One electron in NH₂⁸⁺, with neighbouring nuclei 0.8 bohr apart

Nuclei of charges 7, 1 and 1 are fixed in that order on a line, 0.8 bohr apart. In atomic units and in the continuum, an electron has h = −∇²/2 − Σ Zₖ/rₖ. Bound its lowest level E.

Final and intermediate bounds are rounded outwards (lower ones down, upper ones up), with their coefficients rounded in the safe direction. Gaps come from the printed bounds.

1. The united atom. With kinetic shares 7/9, 1/9, 1/9, h is an average of atoms of charge 9, so E ≥ −9²/2 = −40.5.

2. One function on each nucleus. With K = (κ² − ∇²)/2, each 1/rₖ is K/κ on e^(−κrₖ) and at most K/(2κ) on its K-orthogonal complement (Coulomb Sturmians). In K's inner product their normalized overlap is S = (1 + κd)e^(−κd) at distance d. So h's nth level is at least −κ²/2 if Σ Zₖ + λₙ ≤ 2κ, where λₙ is the nth largest eigenvalue of SₖₗZₗ.
At κ = 8.03, S is at most 0.0121 (d = 0.8) and 0.0001 (d = 1.6), and λ₁ is at most the largest row sum with the weights 1, 0.014, 0.01:
nucleus 1: 7 + 0.014·0.0121 + 0.01·0.0001 ≤ 7.001
nucleus 2: 1 + (7.01·0.0121)/0.014 ≤ 7.059
nucleus 3: 1 + (0.014·0.0121 + 7·0.0001)/0.01 ≤ 1.087
As 9 + 7.059 ≤ 2·8.03, E ≥ −8.03²/2 ≥ −32.25.

3. A ball around each nucleus. For any vector field F, −∇² ≥ div F − F². Take F outward, of size Z(1 − x²) with x = r/a, in disjoint balls of radius a, and zero outside. In a ball that leaves the potential −W, with W ≤ Z²(1 − x²)²/2 + 2Zx/a + Σ Zₖ/(dₖ − ax), summed over the other nuclei at distances dₖ. That sum is convex, so it lies below its chord. The resulting quartic is convex for x ≥ 0.6, and below that x² − x⁴/2 ≥ 0.82x². Outside the balls the attraction is harmonic, so it peaks on a surface, where it's below W. Hence E ≥ −max W.
Nucleus 1, a = 0.64: the chord runs from 1/0.8 + 1/1.6 = 1.875 to 1/0.16 + 1/0.96 ≤ 7.292, so
W ≤ 26.375 + 27.30x − 49x² + 49x⁴/2 ≤ max(26.375 + 27.30²/(4·40.18), 29.175) ≤ 31.02.
Nucleus 2, a = 0.16: the chord runs from 8/0.8 = 10 to 8/0.64 = 12.5, so
W ≤ 10.5 + 15x − x² + x⁴/2 ≤ max(10.5 + 0.6·15 − 0.36·0.82, 25) = 25.
Nucleus 3, a = 0.16: the chord runs from 1/0.8 + 7/1.6 = 5.625 to 1/0.64 + 7/1.44 ≤ 6.424, so
W ≤ 6.125 + 13.30x − x² + x⁴/2 ≤ max(6.125 + 0.6·13.30 − 0.36·0.82, 18.925) ≤ 18.93.
So E ≥ −31.02.

4. A trial state. Put e^(−s) at nucleus 1, with s = 7r. Its kinetic energy is (1/2)·7², and its potential is 7·v(s), with v = 1/s − (1/s + 1)e^(−2s).
Charge 7 at the centre: v = 1.
Charge 1 at distance 0.8: s = 5.6 and v ≥ 0.17855.
Charge 1 at distance 1.6: s = 11.2 and v ≥ 0.089285.
So E ≤ (1/2)·7² − 7·(7 + 0.17855 + 0.089285) ≤ −26.37.

Result: −31.02 ≤ E ≤ −26.37. Relative to the trial state's total binding, 26.37, the gaps are 53.6% (united atom), 22.3% (Sturmians) and 17.6% (balls). The nuclei repel by 8/0.8 + 7/1.6 ≥ 14.37, so the total is at least −16.65, above the −49/2 of separated nuclei.

Second case. Nuclei of charges 7, 1 and 1 are fixed in that order on a line, 1.2 bohr apart.

1. The united atom. As in the last case.

2. A ball around each nucleus.
Nucleus 1, a = 0.96: the chord runs from 1/1.2 + 1/2.4 = 1.25 to 1/0.24 + 1/1.44 ≤ 4.862, so
W ≤ 25.75 + 18.20x − 49x² + 49x⁴/2 ≤ max(25.75 + 18.20²/(4·40.18), 19.45) ≤ 27.82.
Nucleus 2, a = 0.24: the chord runs from 8/1.2 ≤ 6.667 to 8/0.96 ≤ 8.334, so
W ≤ 7.167 + 10.01x − x² + x⁴/2 ≤ max(7.167 + 0.6·10.01 − 0.36·0.82, 16.677) ≤ 16.68.
Nucleus 3, a = 0.24: the chord runs from 1/1.2 + 7/2.4 = 3.75 to 1/0.96 + 7/2.16 ≤ 4.283, so
W ≤ 4.25 + 8.867x − x² + x⁴/2 ≤ max(4.25 + 0.6·8.867 − 0.36·0.82, 12.617) ≤ 12.62.
So E ≥ −27.82.

3. A trial state. Put e^(−s) at nucleus 1, with s = 7r. Its kinetic energy is (1/2)·7², and its potential is 7·v(s), with v = 1/s − (1/s + 1)e^(−2s).
Charge 7 at the centre: v = 1.
Charge 1 at distance 1.2: s = 8.4 and v ≥ 0.11904.
Charge 1 at distance 2.4: s = 16.8 and v ≥ 0.059523.
So E ≤ (1/2)·7² − 7·(7 + 0.11904 + 0.059523) ≤ −25.74.

Result: −27.82 ≤ E ≤ −25.74. Relative to the trial state's total binding, 25.74, the gaps are 57.3% (united atom) and 8.1% (balls). The nuclei repel by 8/1.2 + 7/2.4 ≥ 9.58, so the total is at least −18.24, above the −49/2 of separated nuclei.

Third case. Nuclei of charges 7, 1 and 1 are fixed in that order on a line, 1.65 bohr apart.

1. The united atom. As in the last case.

2. A ball around each nucleus.
Nucleus 1, a = 1.32: the chord runs from 1/1.65 + 1/3.3 ≤ 0.9091 to 1/0.33 + 1/1.98 ≤ 3.536, so
W ≤ 25.4091 + 13.24x − 49x² + 49x⁴/2 ≤ max(25.4091 + 13.24²/(4·40.18), 14.1491) ≤ 26.50.
Nucleus 2, a = 0.33: the chord runs from 8/1.65 ≤ 4.849 to 8/1.32 ≤ 6.061, so
W ≤ 5.349 + 7.273x − x² + x⁴/2 ≤ max(5.349 + 0.6·7.273 − 0.36·0.82, 12.122) ≤ 12.13.
Nucleus 3, a = 0.33: the chord runs from 1/1.65 + 7/3.3 ≤ 2.728 to 1/1.32 + 7/2.97 ≤ 3.115, so
W ≤ 3.228 + 6.448x − x² + x⁴/2 ≤ max(3.228 + 0.6·6.448 − 0.36·0.82, 9.176) ≤ 9.18.
So E ≥ −26.5.

3. A trial state. Put e^(−s) at nucleus 1, with s = 7r. Its kinetic energy is (1/2)·7², and its potential is 7·v(s), with v = 1/s − (1/s + 1)e^(−2s).
Charge 7 at the centre: v = 1.
Charge 1 at distance 1.65: s = 11.55 and v ≥ 0.086580.
Charge 1 at distance 3.3: s = 23.1 and v ≥ 0.043290.
So E ≤ (1/2)·7² − 7·(7 + 0.086580 + 0.043290) ≤ −25.40.

Result: −26.5 ≤ E ≤ −25.40. Relative to the trial state's total binding, 25.40, the gaps are 59.4% (united atom) and 4.3% (balls). The nuclei repel by 8/1.65 + 7/3.3 ≥ 6.96, so the total is at least −19.54, above the −49/2 of separated nuclei.